The ground-state spin of spins 5/2 on a triakis tetrahedron

All 8 sites have spin s = 5/2. H = Σ J Sᵢ·Sⱼ over 18 bonds:
J = 3 on 1–4, 1–7, 2–3, 2–4, 2–6, 2–7, 2–8, 3–6, 4–5, 4–6, 4–7, 5–7, 6–7, 6–8
J = 1 on 1–2, 3–4, 5–6, 7–8
Without diagonalizing, which total spin from 0 to 20 has the least energy E(S)? M is the total Sᶻ.

Bounds are rounded outwards (lower ones down, upper ones up). Differences and the percentage come from the printed bounds.

Lieb–Mattis fails on the loop 1–2–4–1, with its 3 antiferromagnetic bonds. A best collinear state turns 3, 4, 7, 8 down and frustrates 1–2, 2–6, 3–4, 4–7, 5–6, 7–8, for an energy −287.5 + 2×62.5 = −162.5 and |M| = 0.

S(A) sums the spins on the sites A, and a ⊗ b → c gives the sizes of two spins and of their sum. In a coupled state Sᵢ acts as gᵢS(A) (projection theorem), with g = 1 at first. Joining A to B adds the energy K times the product S(A)·S(B), where K = Σ J gᵢgⱼ over the bonds between them:
  Align S(1,2,5,6) to 10: g = 1/4, inner bonds 2×1×6.25 + 3×6.25 = 31.25.
  Align S(3,4,7,8) to 10: g = 1/4, inner bonds 2×1×6.25 + 3×6.25 = 31.25.
  S(1,2,5,6) with S(3,4,7,8), 10 ⊗ 10 → 0: product (0 − 110 − 110)/2 = −110, K = 12×3×(1/4)×(1/4) = 2.25, energy −247.5.
So min E ≤ 2×31.25 − 247.5 = −185, with S = 0. A matrix-product state certifies E(0) ≤ −186.86. Any sector with a lower bound above that is out.

Split H − 9.35M into solvable pieces, whose minima add up to a lower bound. M′ is a piece's own M:
  0.55 S₂·S(3,8) − 2M′ is least at 5/2 ⊗ 5 → 7/2: 0.55×(−11.5) − 2×(7/2) = −13.325; likewise S₄·S(1,5), S₆·S(3,8) and S₇·S(1,5)
  0.5 S(1,2,4,7)² − M′ is least at spin 0: 0.5×0 − 1×0 = 0; likewise S(2,3,4,6)², S(2,6,7,8)² and S(4,5,6,7)²
  0.5 S(2,4,6,7)² is least at spin 0: 0.5×0 = 0
  1.45 S(1,5)·S(4,7) − 4.35M′ is least at 5 ⊗ 5 → 2: 1.45×(−27) − 4.35×2 = −47.85; likewise S(2,6)·S(3,8)
Bonds in several pieces get their full J: 1.45 + 1 + 0.55 = 3 on 1–4; 3×1 = 3 on 2–4, 2–6 (and bonds equivalent by symmetry). The pieces' fields total 4.35 + 2×2 + 1 = 9.35 on 1, 3, 5, 8; 4.35 + 2 + 3×1 = 9.35 on 2, 4, 6, 7. Subtract the squares' s(s+1) terms, 87.5. The sum is −4×13.325 − 2×47.85 − 87.5 = −236.5, so at M = S, E(S) ≥ −236.5 + 9.35S. That reaches −186.86 at S ≈ 5.31, and excludes S ≥ 6.

A moment bound minimizes ⟨H⟩ requiring only ⟨O†O⟩ ≥ 0 for spin polynomials O of a given degree (at degree 3, scalars and vectors on connected sites), and that S² acts as S(S+1) in the moments used. Optimality adds two facts about a sector's lowest state: ⟨[H, Sᵢ·Sⱼ×Sₖ]⟩ = 0, and ⟨[O, [H, O]]⟩ ≥ 0 for O = Σ c Sᵢ·Sⱼ. Certified bounds on E(S) (costs are for S = 0), with a dash where one wasn't run:
S | multiplets | degree 1 (7 moments, <0.1 s) ≥ | degree 2 (78, <0.1 s) ≥ | + optimality (78, <0.1 s) ≥ | + degree 3 (528, 2 s) ≥ | trial ≤
0 | 2666 | −227.51 | −186.96 | −186.95 | −186.95 | −186.86
1 | 7700 | −226.37 | −185.94 | −185.92 | −185.80 | −185.79
2 | 11,900 | −224.04 | −183.79 | – | – | –
3 | 14,875 | −220.39 | −180.30 | – | – | –
4 | 16,429 | −215.24 | −175.20 | – | – | –
5 | 16,576 | −208.34 | −168.19 | – | – | –
At S = 0 the degree 3 minimization didn't converge, so the previous column's bound is repeated.
The spins not listed are already excluded.

Degree 1 removes none; degree 2 removes S = 1 to 5. E(0) is enclosed to 0.09 (0.048% of 186.86). So the ground state has S = 0, as the collinear state suggests. The lowest level of another spin lies between −185.8 + 186.86 = 1.06 and −185.79 + 186.95 = 1.16 higher. In H − hM, no higher spin crosses before h = 1.06.

Uncertified, symmetrized ⟨Sᵢ·Sⱼ⟩ at S = 0 in the last relaxation (trial state in brackets), for one bond of each symmetry class: 6.10 (6.10) on 1–2, −7.13 (−7.13) on 1–4, −6.47 (−6.47) on 2–4, 6.25 (6.25) on 2–6.